Local energies of the spin-½ XXZ bond-alternating chain

Each cell n ∈ ℤ has spins aₙ and bₙ of length ½ (ħ = 1), and

H = Σₙ [aˣₙbˣₙ + aʸₙbʸₙ + 3 aᶻₙbᶻₙ − 0.25 (bˣₙaˣₙ₊₁ + bʸₙaʸₙ₊₁) − 0.75 bᶻₙaᶻₙ₊₁].

Bound the ground-state energy per cell, e, by Barta's inequality with Jastrow functions.

Bounds are rounded outwards (lower ones down, upper ones and ⟨H⟩ up). Gaps come from the printed bounds.

Turning a₁, b₂, a₃, b₄, … by π about z leaves no positive off-diagonal element. The ground state is then nonnegative, so for any ψ > 0, e is an average of the local energy Hψ/ψ per cell over configurations, and at least its minimum. A pattern lists the sites in the order a₁, b₁, a₂, … and repeats.

For ψ = 1 the local energy is 0.5625 on ↑↑, −1.1875 on ↑↓, −0.3125 on ↑↑↑↓, 0.8125 on ↑↑↓↓, −1.4375 on ↑↓↓↑ and −65/48 on ↑↓↑↓↓↑, and a search of all patterns finds nothing lower than −1.4375.

For ψ = Πₙ u^(2 aᶻₙbᶻₙ) v^(2 bᶻₙaᶻₙ₊₁), lowering aᶻₙ and raising bᶻₙ multiplies ψ by v^(−2bᶻₙ₋₁ + 2aᶻₙ₊₁); lowering bᶻₙ and raising aᶻₙ₊₁, by u^(−2aᶻₙ + 2bᶻₙ₊₁) (with the values before the move).

pattern | local energy | at u = 1/4, v = 6/5
↑↑ | 0.5625 | 0.5625
↑↓ | −0.5625 − 0.5v² − 0.125u² | −1.29031
↑↑↑↓ | −0.3125 | −0.3125
↑↑↓↓ | 0.9375 − 0.125u⁻² | −1.0625
↑↓↓↑ | −0.9375 − 0.5v⁻² | −1.2847
↑↓↑↓↓↑ | −55/48 − (1/6)v⁻² − (1/24)u² | −1.2642

Each piece of the local energy depends on at most four consecutive spins, so a configuration is a path through overlapping words, and the lowest is a cycle. The table shows a few, including the lowest from a search of them all, the pattern ↑↓, so e ≥ −1.2904.

A matrix-product state of bond dimension 16 gives e ≤ −1.26924. Each row below optimizes one factor for every product of z components of its type and of even degree. Distances count places in the order above. The factors printed above were simplified, so a row of the same type can do better. A gap is the distance to −1.26924 as a fraction of |e| ≈ 1.26924.

products | factors | e ≥ | gap | some lowest patterns | ⟨H⟩ in ψ | time
pairs, distance ≤ 1 | 2 | −1.287 | 1.4% | ↑↓, ↑↑↓↓, ↑↓↓↑ | −1.172 | 0.02 s
pairs, distance ≤ 2 | 4 | −1.287 | 1.4% | ↑↓, ↓↑, ↑↑↓↓ | −0.892 | 0.01 s
pairs, distance ≤ 3 | 6 | −1.2729 | 0.29% | ↑↓, ↓↑, ↑↑↓↓ | −1.193 | 0.03 s
pairs, distance ≤ 4 | 8 | −1.2725 | 0.26% | ↑↓, ↓↑, ↑↑↓↓ | −1.227 | 0.03 s
pairs, distance ≤ 5 | 10 | −1.2708 | 0.12% | ↑↑↓↓, ↑↓↓↑, ↑↑↑↑↓↓ | −1.213 | 0.1 s
pairs, distance ≤ 6 | 12 | −1.27081 | 0.12% | ↑↑↓↓, ↑↓↓↑, ↑↑↑↑↓↓↓↓ | not computed | 0.4 s
degree ≤ 4, distance ≤ 3 | 8 | −1.2723 | 0.24% | ↑↓↓↑, ↑↑↓↑↓↓, ↑↑↓↓↑↓ | −1.237 | 0.05 s
degree ≤ 4, distance ≤ 4 | 16 | −1.2723 | 0.24% | ↑↓↓↑, ↑↑↓↓↓↑, ↑↑↑↓↑↓↓↓ | −1.256 | 0.2 s

So local energies and that state give −1.2708 ≤ e ≤ −1.26924. The lower bound comes from the optimized factors of the row “pairs, distance ≤ 5”, by a separate certificate that is not printed. For comparison, locally translation-invariant density matrices on eight spins give e ≥ −1.26995 (0.3 s), a gap of 0.00071, which is 2.2 times narrower than the 0.00156 of local energies. Altogether, with those density matrices, −1.26995 ≤ e ≤ −1.26924.